An electron and a positive particle of mass 0.5 around a nucleus of mass 1 in two dimensions: for which nuclear charges is there provably no bound state?

Particle 1, of charge 1 and mass 0.5, and an electron, particle 2, move in a plane around a nucleus of mass 1, particle 3, whose charge Z > 0 need not be whole. Masses are in units of the electron's. The distances of 1 and 2 from the nucleus are a and b, and from each other u. ∇ acts on the coordinates of all three, each scaled by the square root of its mass, and the centre of mass is at rest. E is the bottom of the spectrum. In units of 1/Z bohr and Z² hartree, with λ = 1/Z,
  H = −∇²/2 + V, with V = 1/a − 1/b − λ/u.
With electron 2 in its lowest orbital and particle 1 far away, the energy is E₀ = −1, so E ≤ E₀. The electron can also leave with particle 1, with energy −2λ²/3, which is below E₀ once λ > 1.225 (rounded up). The task is to prove that E = E₀, so that nothing lies below this threshold, for as large a λ as possible, and without a basis set. A bisection with variational calculations finds E < E₀ down to λ = 0.99 (computed), so no proof can reach that.

The configurations are |a − b| ≤ u ≤ a + b. The cosines of the triangle's angles at 1, 2 and 3 are c₁ = (a² + u² − b²)/(2au), c₂ = (b² + u² − a²)/(2bu) and c = (a² + b² − u²)/(2ab). It is enough to use functions of a, b and u. With Δ = ∇²,
  |∇a|² = 3, |∇b|² = 2, |∇u|² = 3, ∇a·∇b = c, ∇a·∇u = 2c₁, ∇b·∇u = c₂, Δa = 3/a, Δb = 2/b, Δu = 3/u.

The local energy of φ = exp(−S₀ − S) is
  W = Hφ/φ = V + Δ(S₀ + S)/2 − |∇(S₀ + S)|²/2.
For any state ψ, integration by parts gives ⟨ψ|H − W|ψ⟩ = ∫|∇ψ − ψ∇φ/φ|²/2 ≥ 0, so E ≥ inf W (Barta's inequality), and φ need not be normalizable. Here S must be finite inside the region. It may have cusps, but no kink across a surface, which would add a delta function to W. There is nothing to spare far away, so as a → ∞, φ must decay in b exactly as the orbital does, as exp(−b). So fix S₀ = b, and allow only terms in S that do not disturb it. Write
  u(W − E₀) = M − λ,
where M does not depend on λ. Then E = E₀ whenever λ ≤ inf M. M is concave in the coefficients of S, so optimizing them is a convex problem with one constraint for each configuration, and only a few constraints are active. Adding a multiple of f to S changes M at the rate u(Δf/2 − ∇(S₀ + S)·∇f). It can raise the best bound by at most its coefficient times the sum of these rates, weighted by the active constraints' Lagrange multipliers. Limits are for ε → 0⁺. Where M diverges, the constraint is that its leading coefficient is not negative, and the rates are those of that coefficient. The rates use the printed coefficients. Multipliers and optimized values are only computed. The multipliers add up to 1, apart from those where M diverges, and negligible ones are left out. “Proved” means that M ≥ the bound, with its denominators cleared, was verified rigorously for all configurations by Bernstein subdivision. Proved bounds on M are rounded down, and the final limit on Z is rounded to the safe side.

Start with S = α ln(1 + a) + β ln(1 + u), for which
  M = u/a + 3αu/(2a(1 + a)) − αuc/(1 + a) − 2αβuc₁/((1 + a)(1 + u)) − 3(α² + α)u/(2(1 + a)²) + 3β/(2(1 + u)) − βuc₂/(1 + u) − 3(β² + β)u/(2(1 + u)²).
With β = 0 and α = −0.2, M ≥ 0 is proved, which covers no λ yet.
At the optimum, the active constraints are:
  (1) a = 1/ε, b = 1/ε + 1, u = 1 (both far away, in line on the same side of 3): M → −3β²/8 − β/8, multiplier 0.92
  (2) a = 1 + ε, b = 1, u = ε (particles 1 and 2 together): M → 3β/2, multiplier 0.08
Constraint (1) lies on a = 1/ε, b = 1/ε + ℓ, u = ℓ for some ℓ, where
  M → 3β/(2(1 + ℓ)) − βℓ/(1 + ℓ) − 3(β² + β)ℓ/(2(1 + ℓ)²).

Each new term comes from a scan of simple ones, whose constants, like that in the starting S, are sized from a computed bound state of a related system. Every candidate in turn is added, with all the coefficients roughly optimized, and one is picked by how much it narrows the gap to λ = 0.99, with a penalty for a long Δf. The other candidates shown are sampled afterwards, favouring those that gain, but leaving out any that beat it or nearly tie. Pairs of the candidates shown are tried too, though some may be skipped. A pair is kept only if it looks clearly better than those tried that include the term picked and have no tiny coefficient. The search also tries dropping a term that it added earlier, or changing any constant in it. These tries are reported only when they are adopted.

Round 1. About 90 candidates are tried for a term γf, including these:
  f = ab/(1 + a + b)², Δf = 2a/(b(1 + a + b)²) + 3b/(a(1 + a + b)²) + 2c/(1 + a + b)² − 4a(3 + c)/(1 + a + b)³ − 2b(9 + 2c)/(1 + a + b)³ + 6ab(5 + 2c)/(1 + a + b)⁴. It makes εM → γ/4 at a = 1 + ε, b = ε, u = 1, so γ ≥ 0.
  f = b²/(a + b + u), Δf = 8/(a + b + u) − 3b²/(a(a + b + u)²) − 3b²/(u(a + b + u)²) − 2b(5 + 2c + 2c₂)/(a + b + u)² + 4b²(4 + c + 2c₁ + c₂)/(a + b + u)³. It makes εM → −7γ/4 − 27γ²/64 at a = 1/ε, b = 1/ε, u = 2/ε, so γ ≤ 0.
  f = b²/(10 + a + b), Δf = 8/(10 + a + b) − 3b²/(a(10 + a + b)²) − 2b(5 + 2c)/(10 + a + b)² + 2b²(5 + 2c)/(10 + a + b)³. It makes εM → −7γ/2 − 27γ²/16 at a = 1/ε, b = 1/ε, u = 2/ε, so γ ≤ 0.
  f = b²u/(10 + a + b)², Δf = 3b²/(u(10 + a + b)²) + 8u/(10 + a + b)² + 4bc₂/(10 + a + b)² − 6b²u/(a(10 + a + b)³) − 4b²(2c₁ + c₂)/(10 + a + b)³ − 4bu(5 + 2c)/(10 + a + b)³ + 6b²u(5 + 2c)/(10 + a + b)⁴. It makes εM → −7γ/2 − 27γ²/16 at a = 1/ε, b = 1/ε, u = 2/ε, so γ ≤ 0.
  f = b²/(a + b), Δf = 8/(a + b) − 3b²/(a(a + b)²) − 2b(5 + 2c)/(a + b)² + 2b²(5 + 2c)/(a + b)³. It makes εM → −7γ/2 − 27γ²/16 at a = 1/ε, b = 1/ε, u = 2/ε, so γ ≤ 0.
The rates are left out, because not all their weighted sums are reliable.
With all the coefficients optimized again:
  f | best γ | bound
  ab/(1 + a + b)² | no gain (meaning under about 1% of what is left to gain)
  b²/(a + b + u) | −0.32 | 0.34
  b²/(10 + a + b) | −0.20 | 0.19
  b²u/(10 + a + b)² | no gain
  b²/(a + b) | −0.20 | 0.19
Keep b²/(a + b + u), so that S = α ln(1 + a) + β ln(1 + u) + γb²/(a + b + u).
With γ = −0.32, β = 0.2 and α = 0.2, M ≥ 0.33 is proved, which covers λ ≤ 0.33.
At the optimum, the active constraints are:
  (1) a = 1/ε, b = 1/ε + 0.58, u = 0.58 (both far away, in line on the same side of 3): M → −2175β²/6241 − 29βγ/158 − 0.145γ² + 1459β/6241 − 0.955γ, multiplier 0.69
  (2) a = 6 + ε, b = 2ε, u = 6 + ε (particle 2 at 3, 90° apart as seen from 3): M → −9α²/49 − 12αβ/49 − 9β²/49 + 3α/98 + 3β/98 + 2γ + 1, multiplier 0.26
  (3) a = 6, b = ε, u = 6 + ε (particle 2 at 3, in line on opposite sides of 3): M → −9α²/49 − 12αβ/49 − 9β²/49 + 87α/98 − 81β/98 + 2γ + 1, multiplier 0.05
Constraint (2) lies on a = ε + ℓ, b = 2ε, u = ε + ℓ for some ℓ, where
  M → 2γ + 1 + 3(α + β)/(2(1 + ℓ)) − (5β² + 9α + 9β)ℓ/(6(1 + ℓ)²) − 3ℓ(α/(1 + ℓ) + 2β/(3(1 + ℓ)))²/2.

Round 2. About 80 candidates are tried for a term δf, including these:
  f = a³b³/(a + b)⁵, Δf = 18a³b/(a + b)⁵ + 27ab³/(a + b)⁵ + 18a²b²c/(a + b)⁵ − 10a³b²(7 + 3c)/(a + b)⁶ − 15a²b³(7 + 2c)/(a + b)⁶ + 30a³b³(5 + 2c)/(a + b)⁷.
  f = u/(1 + a + b), Δf = 3/(u(1 + a + b)) − 2(2c₁ + c₂)/(1 + a + b)² − 3u/(a(1 + a + b)²) − 2u/(b(1 + a + b)²) + 2u(5 + 2c)/(1 + a + b)³. It makes εM → −δ/4 at a = 1 + ε, b = ε, u = 1, so δ ≤ 0.
  f = b²/(a + b).
  f = ab/((3 + a + b)(a + b)). It makes εM → δ/4 at a = 1 + ε, b = ε, u = 1, so δ ≥ 0.
  f = u²/(1 + a + b)², Δf = 12/(1 + a + b)² − 6u²/(a(1 + a + b)³) − 4u²/(b(1 + a + b)³) − 8u(2c₁ + c₂)/(1 + a + b)³ + 6u²(5 + 2c)/(1 + a + b)⁴. It makes εM → −δ/4 at a = 1 + ε, b = ε, u = 1, so δ ≤ 0.
One more from the sample is left out, because its weighted sum of rates is unreliable.
With all the coefficients optimized again:
  f | rates at (1), (2), (3) | weighted sum | best δ | bound
  a³b³/(a + b)⁵ | −0.022, 0, 0 | −0.015 | no gain
  u/(1 + a + b) | 0, −∞, −∞ | −∞ | −0.19 | 0.47
  b²/(a + b) | −0.70, 4, 4 | 0.76 | 0.56 | 0.59
  ab/((3 + a + b)(a + b)) | 0, +∞, +∞ | +∞ | 0.27 | 0.46
  u²/(1 + a + b)² | 0, −∞, −∞ | −∞ | −0.12 | 0.45
Keep b²/(a + b), so that S = α ln(1 + a) + β ln(1 + u) + γb²/(a + b + u) + δb²/(a + b).
With δ = 0.56, γ = −1.12, β = 0.5 and α = 0.1, M ≥ 0.57 is proved, which covers λ ≤ 0.57.
At the optimum, the active constraints are:
  (1) a = 1.02, b = 0.47, u = 0.55 (in line on the same side of 3): multiplier 0.56
  (2) a = 1/ε, b = 1/ε + 0.9, u = 0.9 (both far away, in line on the same side of 3): M → −135β²/361 − 9βγ/38 − 45βδ/76 − 9γ²/40 − 9γδ/16 − 27δ²/64 − 21β/361 − 51γ/40 − 9δ/8, multiplier 0.3
  (3) a = 1/ε, b = 1.2, u = 1/ε + 1.2 (particle 1 far away, in line on opposite sides of 3): M → α − β − 2γ/5 − 4δ/5 + 1, multiplier 0.08
  (4) a = 1/ε, b = 0.46, u = 1/ε + 0.46 (particle 1 far away, in line on opposite sides of 3): M → α − β + 1.08γ + 2.16δ + 1, multiplier 0.06

Round 3. About 80 candidates are tried for a term ηf, including these:
  f = u²/(10 + a + b)², Δf = 12/(10 + a + b)² − 6u²/(a(10 + a + b)³) − 4u²/(b(10 + a + b)³) − 8u(2c₁ + c₂)/(10 + a + b)³ + 6u²(5 + 2c)/(10 + a + b)⁴. It makes εM → −2η/1331 at a = 1 + ε, b = ε, u = 1, so η ≤ 0.
  f = 1/(5 + u), Δf = 6/(5 + u)³ − 3/(u(5 + u)²).
  f = ab/(3 + a + b)², Δf = 2a/(b(3 + a + b)²) + 3b/(a(3 + a + b)²) + 2c/(3 + a + b)² − 4a(3 + c)/(3 + a + b)³ − 2b(9 + 2c)/(3 + a + b)³ + 6ab(5 + 2c)/(3 + a + b)⁴. It makes εM → η/16 at a = 1 + ε, b = ε, u = 1, so η ≥ 0.
  f = u²/(3 + a + b)², Δf = 12/(3 + a + b)² − 6u²/(a(3 + a + b)³) − 4u²/(b(3 + a + b)³) − 8u(2c₁ + c₂)/(3 + a + b)³ + 6u²(5 + 2c)/(3 + a + b)⁴. It makes εM → −η/32 at a = 1 + ε, b = ε, u = 1, so η ≤ 0.
  f = ln(5 + a² + b²), Δf = 4(25 + a² + 2b² + u²)/(5 + a² + b²)².
  f = ab/((1 + a + b)(a + b)). It makes εM → η/2 at a = 1 + ε, b = ε, u = 1, so η ≥ 0.
With all the coefficients optimized again:
  f | rates at (1), (2), (3), (4) | weighted sum | best η | bound
  u²/(10 + a + b)² | 0.022, 0, −1.7, −4.3 | −0.38 | −0.13 | 0.61
  1/(5 + u) | −0.032, 0.020, 0, 0 | −0.012 | −12 | 0.62
  ab/(3 + a + b)² | −0.0041, 0, −1.2, 0.17 | −0.088 | no gain
  u²/(3 + a + b)² | 0.14, 0, −1.7, −4.3 | −0.32 | −0.17 | 0.62
  ln(5 + a² + b²) | 0.32, 0, 2, 2 | 0.46 | 0.22 | 0.68
  ab/((1 + a + b)(a + b)) | −0.14, 0, −1.2, 0.17 | −0.16 | no gain
Keep ln(5 + a² + b²), so that S = α ln(1 + a) + β ln(1 + u) + γb²/(a + b + u) + δb²/(a + b) + η ln(5 + a² + b²).
With η = 0.2, δ = 0.66, γ = −1.33, β = 0.54 and α = −0.16, M ≥ 0.66 is proved, which covers λ ≤ 0.66.
At the optimum, the active constraints are:
  (1) a = 2.24, b = 1.65, u = 0.75 (14° apart as seen from 3): multiplier 0.562
  (2) a = 1/ε, b = 1/ε + 0.9, u = 0.9 (both far away, in line on the same side of 3): M → −135β²/361 − 9βγ/38 − 45βδ/76 − 9γ²/40 − 9γδ/16 − 27δ²/64 − 21β/361 − 51γ/40 − 9δ/8, multiplier 0.19
  (3) a = 0.12, b = 0.05, u = 0.07 (in line on the same side of 3): multiplier 0.15
  (4) a = 1/ε, b = ε, u = 1/ε + ε (particle 2 at 3, particle 1 far away, in line on opposite sides of 3): M → α − β + 2γ + 4δ + 2η + 1, multiplier 0.09
  (5) a = 10, b = 10, u = 20 (in line on opposite sides of 3): multiplier 0.008

Round 4. About 80 candidates are tried for a term ζf, including these:
  f = u/(10 + a + b)², Δf = 3/(u(10 + a + b)²) − 4(2c₁ + c₂)/(10 + a + b)³ − 6u/(a(10 + a + b)³) − 4u/(b(10 + a + b)³) + 6u(5 + 2c)/(10 + a + b)⁴. It makes εM → −2ζ/1331 at a = 1 + ε, b = ε, u = 1, so ζ ≤ 0.
  f = (a² + b² − u²)/(3 + a + b)², Δf = 6(12ab − 6a³ − 5a²b − 2ab² + 6au² − 9b³ + 9bu² − a⁴ − 3a²b² − 2b⁴ + b²u² + u⁴)/(ab(3 + a + b)⁴).
  f = 1/(5 + u).
  f = 1/(0.5 + u), Δf = 6/(0.5 + u)³ − 3/(u(0.5 + u)²).
  f = b²/(1 + a + b), Δf = 8/(1 + a + b) − 3b²/(a(1 + a + b)²) − 2b(5 + 2c)/(1 + a + b)² + 2b²(5 + 2c)/(1 + a + b)³.
With all the coefficients optimized again:
  f | rates at (1), (2), (3), (4), (5) | weighted sum | best ζ | bound
  u/(10 + a + b)² | 0.0041, 0, 0.014, −2, 0.0024 | −0.18 | no gain
  (a² + b² − u²)/(3 + a + b)² | −0.11, 0, 0.019, 4, 0.49 | 0.30 | 0.16 | 0.69
  1/(5 + u) | −0.0097, 0.022, −0.055, 0, 0.037 | −0.0092 | −7.0 | 0.70
  1/(0.5 + u) | 0.696, 1.14, −3.36, 0, 0.0560 | 0.10 | no gain
  b²/(1 + a + b) | −0.025, −1.3, 0.22, 4, −32 | −0.12 | −0.12 | 0.69
Keep 1/(5 + u), so that S = α ln(1 + a) + β ln(1 + u) + γb²/(a + b + u) + δb²/(a + b) + η ln(5 + a² + b²) + ζ/(5 + u).
With ζ = −7, η = 0.18, δ = 0.6, γ = −1.24, β = 0.175 and α = −0.03, M ≥ 0.68 is proved, which covers λ ≤ 0.68.
At the optimum, the active constraints are:
  (1) a = 1.98, b = 1.31, u = 0.81 (16° apart as seen from 3): multiplier 0.43
  (2) a = 1/ε, b = 1/ε + 1.1, u = 1.1 (both far away, in line on the same side of 3): multiplier 0.27
  (3) a = 0.033, b = 0.015, u = 0.018 (in line on the same side of 3): multiplier 0.2
  (4) a = 6, b = ε, u = 6 + ε (particle 2 at 3, in line on opposite sides of 3): multiplier 0.07
  (5) a = 3.84, b = 0.84, u = 3.82 (82° apart as seen from 3): multiplier 0.03
  (6) a = 1/ε, b = 1/ε² + 1/ε, u = 1/ε² (both far away, in line on the same side of 3): ε²M → −γ²/4 − γδ/2 − 3δ²/2 − γ − δ, multiplier 0.033
Constraint (4) lies on a = ℓ, b = ε, u = ε + ℓ for some ℓ, where
  M → 2γ + 4δ + 1 + 3(α + β)/(2(1 + ℓ)) + (α − β)ℓ/(1 + ℓ) − 3(α + β)ℓ/(2(1 + ℓ)²) − 3ζ/(2(5 + ℓ)²) + ζℓ/(5 + ℓ)² + 3ζℓ/(5 + ℓ)³ + 10ηℓ/(5 + ℓ²) + 2ηℓ²/(5 + ℓ²) − 6ηℓ³/(5 + ℓ²)² − 3ℓ(α/(1 + ℓ) + 2β/(3(1 + ℓ)) − 2ζ/(3(5 + ℓ)²) + 2ηℓ/(5 + ℓ²))²/2 − 5ℓ(β/(1 + ℓ) − ζ/(5 + ℓ)²)²/6.

Round 5. About 80 candidates are tried for a term κf, including these:
  f = ln(20 + a² + b²), Δf = 4(100 + a² + 2b² + u²)/(20 + a² + b²)².
  f = ab(a² + b² − u²)/(a + b)³, Δf = (4a⁶ − 10a⁵b + 4a⁴b² − 2a⁴u² − 21a³b³ + 2a³bu² + 7a²b⁴ + 8a²b²u² − 2a²u⁴ − 19ab⁵ + 11ab³u² + 8abu⁴ + 7b⁶ − 5b⁴u² − 2b²u⁴)/(ab(a + b)⁵).
  f = b²u/(10 + a + b)².
  f = ln(5 + u), Δf = 3/(u(5 + u)) − 3/(5 + u)².
  f = b²/(2 + a + b + u), Δf = 8/(2 + a + b + u) − 3b²/(a(2 + a + b + u)²) − 3b²/(u(2 + a + b + u)²) − 2b(5 + 2c + 2c₂)/(2 + a + b + u)² + 4b²(4 + c + 2c₁ + c₂)/(2 + a + b + u)³.
  f = (a − b)²/((10 + a + b)(10 + u)). It makes εM → −23κ/1331 at a = 1 + ε, b = ε, u = 1, so κ ≤ 0.
  f = u/(10 + a + b)². It makes εM → −2κ/1331 at a = 1 + ε, b = ε, u = 1, so κ ≤ 0.
With all the coefficients optimized again:
  f | rates at (1), (2), (3), (4), (5), (6) | weighted sum | best κ | bound
  ln(20 + a² + b²) | −0.062, 0, 0.0089, 1.5, −0.028, 0 | 0.079 | 0.14 | 0.701
  ab(a² + b² − u²)/(a + b)³ | −0.42, −0.22, −0.11, −6, −0.12, 0 | −0.69 | −0.018 | 0.701
  b²u/(10 + a + b)² | −0.0023, −0.16, 0.000011, 0.56, 0.019, −3.8 | −0.13 | −0.099 | 0.698
  ln(5 + u) | 0.0975, −0.149, 0.295, −0.672, −0.166, 0 | 0.0087 | no gain
  b²/(2 + a + b + u) | 0.049, −1.4, 0.034, 1.7, 0.18, −0.68 | −0.25 | −0.63 | 0.767
  (a − b)²/((10 + a + b)(10 + u)) | 0.012, 0, 0.00039, −∞, 0.16, 0 | −∞ | no gain
  u/(10 + a + b)² | 0.0050, 0, 0.015, −∞, 0.0051, 0 | −∞ | no gain
Keep b²/(2 + a + b + u), so that S = α ln(1 + a) + β ln(1 + u) + γb²/(a + b + u) + δb²/(a + b) + η ln(5 + a² + b²) + ζ/(5 + u) + κb²/(2 + a + b + u).
With κ = −0.6, ζ = −8, η = 0.2, δ = 0.62, γ = −0.7, β = 0.07 and α = −0.21, M ≥ 0.76 is proved, which covers λ ≤ 0.76.
The search went further, but those steps are left out, as each gained little or was not proved.

In all, S = −0.21 ln(1 + a) + 0.07 ln(1 + u) − 0.7b²/(a + b + u) + 0.62b²/(a + b) + 0.2 ln(5 + a² + b²) − 8/(5 + u) − 0.6b²/(2 + a + b + u)
proves that no such state lies below the threshold if Z ≥ 1.32.